Anticommuting sets for an Ising–XXZ model on a square pyramid

Each site has a spin ½ with Pauli matrices X, Y, Z, and a string is a product of these. Enclose the lowest eigenvalue E₀ of
  (a) H = −3Z₁Z₂ − 3Z₁Z₄ − 2Z₁Z₅ − 3Z₂Z₃ − 2Z₂Z₅ − 3Z₃Z₄ − 2Z₃Z₅ − 2Z₄Z₅ + 3X₂X₃ + 3Y₂Y₃ + 3X₄X₅ + 3Y₄Y₅
  (b) H = 3Z₁Z₂ + Z₁Z₄ + Z₁Z₅ − Z₂Z₃ − Z₂Z₅ + Z₃Z₄ + Z₃Z₅ + 3Z₄Z₅ + 2X₄X₅ + 2Y₄Y₅ + 4X₁X₂ + 4Y₁Y₂
  (c) H = 2Z₁Z₂ + 2Z₁Z₄ − Z₁Z₅ + 2Z₂Z₃ − Z₂Z₅ + 2Z₃Z₄ − Z₃Z₅ − Z₄Z₅ + 2X₁X₅ + 2Y₁Y₅ + 4X₃X₄ + 4Y₃Y₄

Bounds are rounded outwards (lower ones down, upper ones up). Percentages come from the rounded numbers as printed.

(a) Giving each term its own lowest eigenvalue, E₀ ≥ −32. These terms anticommute:
  Z₁Z₂ with X₂X₃, Y₂Y₃
  Z₁Z₄ with X₄X₅, Y₄Y₅
  Z₁Z₅ with X₄X₅, Y₄Y₅
  Z₂Z₅ with X₂X₃, Y₂Y₃, X₄X₅, Y₄Y₅
  Z₃Z₄ with X₂X₃, Y₂Y₃, X₄X₅, Y₄Y₅
  Z₃Z₅ with X₂X₃, Y₂Y₃, X₄X₅, Y₄Y₅
A sum Σ aP of mutually anticommuting strings squares to Σ a², so it is at least −√(Σ a²). Splitting the terms into such groups,
  −3Z₁Z₂ + 3X₂X₃ ≥ −√(9 + 9) = −3√2
  3Y₂Y₃ − 3Z₃Z₄ ≥ −√(9 + 9) = −3√2
  −3Z₁Z₄ + 3X₄X₅ ≥ −√(9 + 9) = −3√2
  −2Z₂Z₅ + 3Y₄Y₅ ≥ −√(4 + 9) = −√13
  −3Z₂Z₃ − 2Z₁Z₅ − 2Z₃Z₅ − 2Z₄Z₅ ≥ −9 (term by term)
and E₀ ≥ −9 − 9√2 − √13 ≥ −25.3335.

Putting a = ⟨P⟩ gives Σ⟨P⟩² ≤ 1 on any such set. These inequalities can be added with weights, even where the sets overlap. The weighted sets
  4 × {Z₁Z₂, X₂X₃}
  3 × {Z₂Z₃}
  4 × {Z₃Z₄, Y₂Y₃}
  4 × {Z₁Z₄, X₄X₅}
  1 × {Z₁Z₅, X₄X₅}
  1 × {Z₂Z₅, X₂X₃}
  1 × {Z₂Z₅, Y₂Y₃}
  2 × {Z₄Z₅}
  2 × {Z₁Z₅, Y₄Y₅}
  1 × {Z₂Z₅, Y₄Y₅}
  3 × {Z₃Z₅, Y₄Y₅}
add up to 4⟨Z₁Z₂⟩² + 4⟨Z₁Z₄⟩² + 3⟨Z₁Z₅⟩² + 3⟨Z₂Z₃⟩² + 3⟨Z₂Z₅⟩² + 4⟨Z₃Z₄⟩² + 3⟨Z₃Z₅⟩² + 2⟨Z₄Z₅⟩² + 5⟨X₂X₃⟩² + 5⟨Y₂Y₃⟩² + 5⟨X₄X₅⟩² + 6⟨Y₄Y₅⟩² ≤ 26. By Cauchy–Schwarz, with each squared coupling divided by its coefficient in that sum,
  ⟨H⟩² ≤ 26·(9/4 + 9/4 + 4/3 + 9/3 + 4/3 + 9/4 + 4/3 + 4/2 + 9/5 + 9/5 + 9/5 + 9/6) = 5889/10,
so E₀ ≥ −24.2673.

For an upper bound, take the uniform mixture with Z₁Z₂ = Z₁Z₄ = Z₃Z₄ = Z₂Z₅ = 1. Only products of the fixed strings have nonzero means, so ⟨Z₁Z₅⟩ = ⟨Z₂Z₃⟩ = ⟨Z₃Z₅⟩ = ⟨Z₄Z₅⟩ = 1, ⟨X₂X₃⟩ = ⟨Y₂Y₃⟩ = ⟨X₄X₅⟩ = ⟨Y₄Y₅⟩ = 0. This gives ⟨H⟩ = −3 − 3 − 2 − 3 − 2 − 3 − 2 − 2 = −20.

Hence −24.2673 ≤ E₀ ≤ −20, a gap of 21% of the trial energy's depth below the spectrum's mean (at 0). Numerically (uncertified) E₀ ≈ −20.0000, so the lower bound has all of the slack.

(b) Term by term, E₀ ≥ −24. These terms anticommute:
  Z₁Z₄ with X₄X₅, Y₄Y₅, X₁X₂, Y₁Y₂
  Z₁Z₅ with X₄X₅, Y₄Y₅, X₁X₂, Y₁Y₂
  Z₂Z₃ with X₁X₂, Y₁Y₂
  Z₂Z₅ with X₄X₅, Y₄Y₅, X₁X₂, Y₁Y₂
  Z₃Z₄ with X₄X₅, Y₄Y₅
  Z₃Z₅ with X₄X₅, Y₄Y₅
Grouping the terms,
  4X₁X₂ − Z₂Z₃ ≥ −√(16 + 1) = −√17
  4Y₁Y₂ + Z₁Z₄ ≥ −√(16 + 1) = −√17
  2X₄X₅ + Z₁Z₅ ≥ −√(4 + 1) = −√5
  −Z₂Z₅ + 2Y₄Y₅ ≥ −√(1 + 4) = −√5
  3Z₁Z₂ + Z₃Z₄ + Z₃Z₅ + 3Z₄Z₅ ≥ −8 (term by term)
and E₀ ≥ −8 − 2√5 − 2√17 ≥ −20.7184.

The weighted sets
  4 × {Z₁Z₂}
  3 × {Z₂Z₃, Y₁Y₂}
  3 × {Z₁Z₄, X₁X₂}
  3 × {Z₃Z₄, X₄X₅}
  3 × {Z₁Z₅, X₁X₂}
  3 × {Z₂Z₅, Y₁Y₂}
  4 × {Z₄Z₅}
  3 × {Z₃Z₅, Y₄Y₅}
add up to 4⟨Z₁Z₂⟩² + 3⟨Z₁Z₄⟩² + 3⟨Z₁Z₅⟩² + 3⟨Z₂Z₃⟩² + 3⟨Z₂Z₅⟩² + 3⟨Z₃Z₄⟩² + 3⟨Z₃Z₅⟩² + 4⟨Z₄Z₅⟩² + 3⟨X₄X₅⟩² + 3⟨Y₄Y₅⟩² + 6⟨X₁X₂⟩² + 6⟨Y₁Y₂⟩² ≤ 26. By Cauchy–Schwarz,
  ⟨H⟩² ≤ 26·(9/4 + 1/3 + 1/3 + 1/3 + 1/3 + 1/3 + 1/3 + 9/4 + 4/3 + 4/3 + 16/6 + 16/6) = 377,
so E₀ ≥ −√377 ≥ −19.4165.

For an upper bound, take these blocks side by side (unnormalized, with Z = 1 on ↑):
  5|↑↓⟩ − 6|↓↑⟩ on sites 1 and 2, with ⟨Z₁⟩ = −11/61, ⟨Z₂⟩ = 11/61, ⟨X₁X₂⟩ = ⟨Y₁Y₂⟩ = −60/61, ⟨Z₁Z₂⟩ = −1
  |↑↑↓⟩ − |↑↓↑⟩ on sites 3, 4 and 5, with ⟨Z₃⟩ = 1, ⟨Z₄⟩ = ⟨Z₅⟩ = ⟨Z₃Z₄⟩ = ⟨Z₃Z₅⟩ = 0, ⟨X₄X₅⟩ = ⟨Y₄Y₅⟩ = ⟨Z₄Z₅⟩ = −1
A term's mean is the product of its parts' means in the blocks. This gives ⟨H⟩ = 3·(−1) − 11/61 + 3·(−1) + 2·(−1) + 2·(−1) + 4·(−60/61) + 4·(−60/61) = −1101/61 ≤ −18.0491.

Hence −19.4165 ≤ E₀ ≤ −18.0491, a gap of 7.6% of the trial energy's depth below the spectrum's mean (at 0). Numerically E₀ ≈ −18.1049, so the lower bound has 96% of the slack.

(c) Term by term, E₀ ≥ −24. These terms anticommute:
  Z₁Z₂ with X₁X₅, Y₁Y₅
  Z₁Z₄ with X₁X₅, Y₁Y₅, X₃X₄, Y₃Y₄
  Z₂Z₃ with X₃X₄, Y₃Y₄
  Z₂Z₅ with X₁X₅, Y₁Y₅
  Z₃Z₅ with X₁X₅, Y₁Y₅, X₃X₄, Y₃Y₄
  Z₄Z₅ with X₁X₅, Y₁Y₅, X₃X₄, Y₃Y₄
Grouping the terms,
  2Z₁Z₂ + 2X₁X₅ ≥ −√(4 + 4) = −2√2
  2Z₂Z₃ + 4X₃X₄ ≥ −√(4 + 16) = −2√5
  2Z₁Z₄ + 4Y₃Y₄ ≥ −√(4 + 16) = −2√5
  −Z₄Z₅ + 2Y₁Y₅ ≥ −√(1 + 4) = −√5
  2Z₃Z₄ − Z₁Z₅ − Z₂Z₅ − Z₃Z₅ ≥ −5 (term by term)
and E₀ ≥ −5 − 2√2 − 5√5 ≥ −19.0088.

The weighted sets
  2 × {Z₂Z₃, X₃X₄}
  4 × {Z₁Z₄, X₃X₄}
  2 × {Z₃Z₄}
  2 × {Z₂Z₃, Y₃Y₄}
  3 × {Z₁Z₂, X₁X₅}
  1 × {Z₁Z₅}
  2 × {Z₃Z₅, Y₃Y₄}
  2 × {Z₄Z₅, Y₃Y₄}
  1 × {Z₁Z₂, Y₁Y₅}
  2 × {Z₂Z₅, Y₁Y₅}
add up to 4⟨Z₁Z₂⟩² + 4⟨Z₁Z₄⟩² + ⟨Z₁Z₅⟩² + 4⟨Z₂Z₃⟩² + 2⟨Z₂Z₅⟩² + 2⟨Z₃Z₄⟩² + 2⟨Z₃Z₅⟩² + 2⟨Z₄Z₅⟩² + 3⟨X₁X₅⟩² + 3⟨Y₁Y₅⟩² + 6⟨X₃X₄⟩² + 6⟨Y₃Y₄⟩² ≤ 21. By Cauchy–Schwarz,
  ⟨H⟩² ≤ 21·(4/4 + 4/4 + 1 + 4/4 + 1/2 + 4/2 + 1/2 + 1/2 + 4/3 + 4/3 + 16/6 + 16/6) = 651/2,
so E₀ ≥ −√1302/2 ≥ −18.0417.

For an upper bound, take these blocks side by side:
  2|↑↓↓⟩ − |↓↓↑⟩ on sites 1, 2 and 5, with ⟨Z₁⟩ = ⟨Z₂Z₅⟩ = 3/5, ⟨Z₂⟩ = ⟨Z₁Z₅⟩ = −1, ⟨Z₅⟩ = ⟨Z₁Z₂⟩ = −3/5, ⟨X₁X₅⟩ = ⟨Y₁Y₅⟩ = −4/5
  3|↑↓⟩ − 2|↓↑⟩ on sites 3 and 4, with ⟨Z₃⟩ = 5/13, ⟨Z₄⟩ = −5/13, ⟨X₃X₄⟩ = ⟨Y₃Y₄⟩ = −12/13, ⟨Z₃Z₄⟩ = −1
This gives ⟨H⟩ = 2·(−3/5) + 2·(3/5)·(−5/13) + 1 + 2·(−1)·(5/13) − 3/5 + 2·(−1) − (5/13)·(−3/5) − (−5/13)·(−3/5) + 2·(−4/5) + 2·(−4/5) + 4·(−12/13) + 4·(−12/13) = −190/13 ≤ −14.6153.

Hence −18.0417 ≤ E₀ ≤ −14.6153, a gap of 23% of the trial energy's depth below the spectrum's mean (at 0). Numerically E₀ ≈ −14.7201, so the lower bound has 97% of the slack.